⁸⁶Tc in the g9/2–d5/2 shell model with pairing and quadrupole forces, spin 6

⁸⁶Tc is modelled as three protons and three neutrons outside an inert ⁸⁰Zr core, in the finite basis of the orbits 0g9/2 and 1d5/2 at ε = 0 and 3 MeV. They interact only through isovector pairing of time-reversed states, with G = 0.25 MeV (so that a J = 0 pair in one orbit gains (j + ½)G), and the force −0.02 MeV·(r₁r₂/b²)² P₂(cos θ₁₂) between distinct nucleons, for oscillator orbitals of length b. Bound E, the lowest of the 2,208 levels with spin I = 6.

After allowing for any numerical error, bounds are rounded outwards (lower ones down, upper ones up). Gaps come from the printed numbers, and each set of other percentages is rounded to sum to 100%, counting any unlisted rest.

Diagonal elements of the interaction V, in MeV:
g9/2–g9/2, J = 0…9: −1.40, −0.13, −0.10, −0.05, −0.002, 0.04, 0.07, 0.07, 0.03, −0.08
g9/2–d5/2, J = 2…7: −0.11, −0.04, 0.04, 0.04, 0.11, −0.17 (T = 0) and −0.12, −0.04, 0.02, 0.10, −0.003, 0.04 (T = 1)
d5/2–d5/2, J = 0…5: −0.89, −0.09, −0.01, 0.06, 0.07, −0.05
Between J = 0 pairs in g9/2, d5/2, V ≈ [−1.40, −1.10; −1.10, −0.89].

Average over all determinants of protons (g9/2)³, neutrons (g9/2)³. Pair counts times means of the unrounded V, isospin 0 then 1, are 4.95·(−0.0133) + 10.05·(−0.0115) for g9/2–g9/2. With Σε = 0, this centroid, taken without regard to spin, is −0.18.

H is the sum over 15 pairs of V + (ε₁ + ε₂)/5, whose lowest eigenvalues, with their (J, T), are at least −1.937 (0, 1), −0.142 (1, 0), −0.107 (2, 1) and −0.081 (9, 0). So E ≥ 15·(−1.937) ≥ −29.06. By Yang's bound one pair state holds at most 6·28/(2·32) = 21/8 pairs, so filling the multiplets gives E ≥ (63/8)·(−1.937) + (57/8)·(−0.142) ≥ −16.27.

Minimizing ⟨H⟩ over two-body density matrices that obey necessary conditions gives a lower bound. Coupled to good angular momentum, the matrix has 44 entries, with ⟨I²⟩ = 42 (which fixes the spin only on average). D, Q and G require ⟨O†O⟩ ≥ 0 for O = aa, a†a† and a†a, and T1 and T2 require ⟨O†O + OO†⟩ ≥ 0 for a†a†a† and a†a†a, in blocks labelled by the rank and isospin of O. Where a row's optimum clearly violates a block not yet imposed, one is named.
conditions | blocks, largest size | E ≥ | gap | violated eigenvalue | time
D | 16, 3 | −16.96 | 540% | G(1, 1): −0.48 | 30 ms
DQ | 32, 3 | −16.96 | 540% | G(1, 1): −0.48 | 50 ms
DG | 36, 4 | −5.38 | 98% | T2(7/2, 1/2): −0.076 | 70 ms
DQG | 52, 4 | −5.38 | 98% | T2(7/2, 1/2): −0.076 | 70 ms
+T1 | 76, 16 | −5.38 | 98% | T2(7/2, 1/2): −0.076 | 0.2 s
+T2 | 103, 50 | −4.59 | 68% | – | 0.9 s
From above, diagonalization (12,866 states, 2 s) gives −2.80. So −4.59 ≤ E ≤ −2.80 MeV, with the lower bound from the +T2 row, whose own certificate isn't printed. Gaps to that upper bound are shares of 2.62 MeV, the trial state's gain below the centroid.

In the trial state, the DQG certificate's squares make up its gap of 2.58 MeV (G 83%, D 17%). Of its 20 G blocks, these matter most. Listed, from unrounded values, are the lowest eigenvalue at the DQ optimum, the MeV lost if the block is dropped, its squares' value in the trial state, and the main transitions in its leading square.
block | eigenvalue | loss | value | transitions
(0, 1) | −0.18 | 1.1 | 0.36 | 52% g9/2→g9/2, 48% d5/2→d5/2
(7, 0) | −0.37 | 0.51 | 0.35 | 92% d5/2→g9/2, 6% g9/2→d5/2
(3, 0) | −0.33 | 0.43 | 0.36 | 80% d5/2→d5/2, 16% d5/2→g9/2
(5, 0) | −0.35 | 0.41 | 0.30 | 69% d5/2→g9/2, 26% d5/2→d5/2, 5% g9/2→d5/2
(9, 0) | −0.37 | 0.28 | 0.47 | 100% g9/2→g9/2
(1, 1) | −0.48 | 0.076 | 0.19 | 59% d5/2→d5/2, 41% g9/2→g9/2
(2, 0) | −0.33 | 0.048 | 0.04 | 87% d5/2→g9/2, 12% g9/2→d5/2
(1, 0) | −0.31 | 0.039 | 0.01 | 98% d5/2→d5/2

The orbits' occupations (uncertified), and the number of pairs in the fullest J = 0 isotriplet:
optimum | g9/2 | d5/2 | pairs
DQ | 5.07 | 0.93 | 8.59
DQG | 5.74 | 0.26 | 2.95
+T1 | 5.74 | 0.26 | 2.95
+T2 | 5.81 | 0.19 | 2.69
diagonalization | 5.90 | 0.10 | 1.77

The lowest level of each of these spins, with the same H, has these two lower bounds and upper bound:
I | DQG | +T2 | E ≤
0 | −5.49 | −4.87 | −4.42
1 | −5.48 | −4.92 | −2.90
2 | −5.48 | −4.89 | −3.09
3 | −5.46 | −4.84 | −2.86
4 | −5.44 | −4.78 | −2.87
5 | −5.42 | −4.70 | −2.83
6 | −5.38 | −4.59 | −2.80
These figures can't order I = 1, 2, 3, 4, 5 or 6 against I = 0.